Bottom of the lowest band, from local energies, in a tetragonal lattice with space group P4bm

A particle in the infinite continuum has H = −∇² + V, where

V = 0.4 C₁ + 0.5 C₂ − 0.4 C₃
C₁ = cos z
C₂ = sin z
C₃ = sin 2x sin y cos z − sin x sin 2y cos z

The coordinates are the phases bᵢ·r of the cell's reciprocal basis, so ∇² = ∂x² + ∂y² + 1.5∂z², with energies in units of ħ²b₁²/2m. Reciprocal vectors G = (h, j, l) have integer entries, and |G|² = h² + j² + 1.5l². Bound the least energy E₀, which is measured from V's mean.

Bounds and percentage ranges are rounded outwards (lower limits down, upper ones up). Percentages come from the printed numbers.

Term by term V ≥ −(0.4×1 + 0.5×1 + 0.4×2) = −1.7, and subdividing the cell proves V ≥ v = −1.14. To improve on E₀ ≥ −1.14, write H = (∇ + ∇S)†·(∇ + ∇S) + ε, with S real and periodic. Here ε = V + ∇²S − |∇S|² is the local energy of exp(−S). The first term is nonnegative and annihilates exp(−S), so min ε ≤ E₀ ≤ max ε (Barta).

Build S from C₁, C₂ and C₃. Each symmetrized wave C below has −∇²C = tC, so its coefficient in ∇Cᵢ·∇Cⱼ is that in CᵢCⱼ times (tᵢ + tⱼ − t)/2.

wave | t | size at most
C₁ | 1.5 | 1
C₂ | 1.5 | 1
C₃ | 6.5 | 2
C₄ = cos x cos y | 2 | 1
C₅ = cos 2x + cos 2y | 4 | 2
C₆ = sin 2x sin y − sin x sin 2y | 5 | 2
C₇ = cos 2z | 6 | 1
C₈ = sin 2z | 6 | 1
C₉ = cos x cos y cos 2z | 8 | 1
C₁₀ = cos 3x cos y + cos x cos 3y | 10 | 2
C₁₁ = cos 2x cos 2z + cos 2y cos 2z | 10 | 2
C₁₂ = sin 2x sin y cos 2z − sin x sin 2y cos 2z | 11 | 2
C₁₃ = sin 2x sin y sin 2z − sin x sin 2y sin 2z | 11 | 2
C₁₄ = cos 4x + cos 4y | 16 | 2
C₁₅ = cos 3x cos y cos 2z + cos x cos 3y cos 2z | 16 | 2
C₁₆ = cos 3x cos 3y | 18 | 1
C₁₇ = cos 4x cos 2y + cos 2x cos 4y | 20 | 2
C₁₈ = cos 4x cos 2z + cos 4y cos 2z | 22 | 2
C₁₉ = cos 3x cos 3y cos 2z | 24 | 1
C₂₀ = cos 4x cos 2y cos 2z + cos 2x cos 4y cos 2z | 26 | 2

C₁² = 1/2 + (1/2) C₇, so |∇C₁|² = 3/4 − (3/4) C₇
C₁C₂ = (1/2) C₈, so ∇C₁·∇C₂ = −(3/4) C₈
C₁C₃ = (1/2) C₆ + (1/2) C₁₂, so ∇C₁·∇C₃ = (3/4) C₆ − (3/4) C₁₂
C₂² = 1/2 − (1/2) C₇, so |∇C₂|² = 3/4 + (3/4) C₇
C₂C₃ = (1/2) C₁₃, so ∇C₂·∇C₃ = −(3/4) C₁₃
C₃² = 1/4 − (1/4) C₄ − (1/8) C₅ + (1/4) C₇ − (1/4) C₉ + (1/4) C₁₀ − (1/8) C₁₁ − (1/8) C₁₄ + (1/4) C₁₅ − (1/4) C₁₆ + (1/8) C₁₇ − (1/8) C₁₈ − (1/4) C₁₉ + (1/8) C₂₀, so |∇C₃|² = 13/8 − (11/8) C₄ − (9/16) C₅ + (7/8) C₇ − (5/8) C₉ + (3/8) C₁₀ − (3/16) C₁₁ + (3/16) C₁₄ − (3/8) C₁₅ + (5/8) C₁₆ − (7/16) C₁₇ + (9/16) C₁₈ + (11/8) C₁₉ − (13/16) C₂₀

For S = s₁C₁ + s₂C₂ + s₃C₃, ε has mean −0.75 s₁² − 0.75 s₂² − 1.625 s₃², and its terms include C₁ times 0.4 − 1.5 s₁, C₂ times 0.5 − 1.5 s₂ and C₃ times −0.4 − 6.5 s₃.

The coefficients 4/15, 1/3 and −4/65 would make ∇²S cancel V. Tuned for a term-by-term estimate, S = 0.26 C₁ + 0.31 C₂ − 0.061 C₃ gives
ε = −0.128821625 + 0.01 C₁ + 0.035 C₂ − 0.0035 C₃ + 0.005116375 C₄ + 0.0020930625 C₅ + 0.02379 C₆ − 0.024630875 C₇ + 0.1209 C₈ + 0.002325625 C₉ − 0.001395375 C₁₀ + 0.0006976875 C₁₁ − 0.02379 C₁₂ − 0.028365 C₁₃ − 0.0006976875 C₁₄ + 0.001395375 C₁₅ − 0.002325625 C₁₆ + 0.0016279375 C₁₇ − 0.0020930625 C₁₈ − 0.005116375 C₁₉ + 0.0030233125 C₂₀.
The waves add up to at most 0.3904 in size, so E₀ ≥ −0.520.

Tuned for the true minimum, S = 0.18 C₁ + 0.25 C₂ − 0.061 C₃ gives
ε = −0.077221625 + 0.13 C₁ + 0.125 C₂ − 0.0035 C₃ + 0.005116375 C₄ + 0.0020930625 C₅ + 0.01647 C₆ − 0.025830875 C₇ + 0.0675 C₈ + 0.002325625 C₉ − 0.001395375 C₁₀ + 0.0006976875 C₁₁ − 0.01647 C₁₂ − 0.022875 C₁₃ − 0.0006976875 C₁₄ + 0.001395375 C₁₅ − 0.002325625 C₁₆ + 0.0016279375 C₁₇ − 0.0020930625 C₁₈ − 0.005116375 C₁₉ + 0.0030233125 C₂₀.
At (π/2, π/2, π), ε ≈ −0.254, and subdivision proves −0.255 ≤ ε ≤ 0.19 everywhere.

Since min ε is concave in S, it can be maximized numerically, and then proved by subdivision. The listed waves join S in order of their terms' sizes in the last ε above. The shortfall is measured from the upper end of −0.13342 ≤ E₀ ≤ −0.13341, which Ritz's method and a Schur complement give in 531 fully symmetric functions (the ground state is positive, so it has that symmetry).

waves in S | rounded coefficients of C₁, C₂, C₃ | E₀ ≥ | relative shortfall | time
C₁, C₂ and C₃ | 0.18, 0.25, −0.060 | −0.251 | 88% | 91 ms
+ C₈, C₁₃ | 0.24, 0.30, −0.062 | −0.188 | 41% | 0.2 s
+ C₆, C₇, C₁₂ | 0.25, 0.30, −0.061 | −0.159 | 19% | 0.4 s
+ C₄, C₅, C₁₈, C₁₉, C₂₀ | 0.25, 0.30, −0.060 | −0.155 | 16% | 3.3 s
+ C₉, C₁₀, C₁₁, C₁₄, C₁₅, C₁₆, C₁₇ | 0.25, 0.30, −0.061 | −0.151 | 13% | 0.7 s
+ 20 more from the previous row's ε | 0.25, 0.32, −0.061 | −0.1374 | 3.0% | 1.2 s

Add one wave to C₁, C₂ and C₃ and optimize again, for six of the 17 others. C₆ with a rounded coefficient of 0.0067 gives E₀ ≥ −0.218 (removing 28% of the shortfall), C₈ with 0.018 gives −0.195 (48%), C₁₃ with −0.0041 gives −0.226 (21%) and C₂₀ with 0.00028 gives −0.247 (3.4%). C₇ and C₁₂ each remove little or nothing.

Second-order perturbation theory gives −0.4²×(1/2)/1.5 − 0.5²×(1/2)/1.5 − 0.4²×(1/4)/6.5 ≈ −0.14282, which is provably too low, by 7.0% to 7.1% of |E₀|.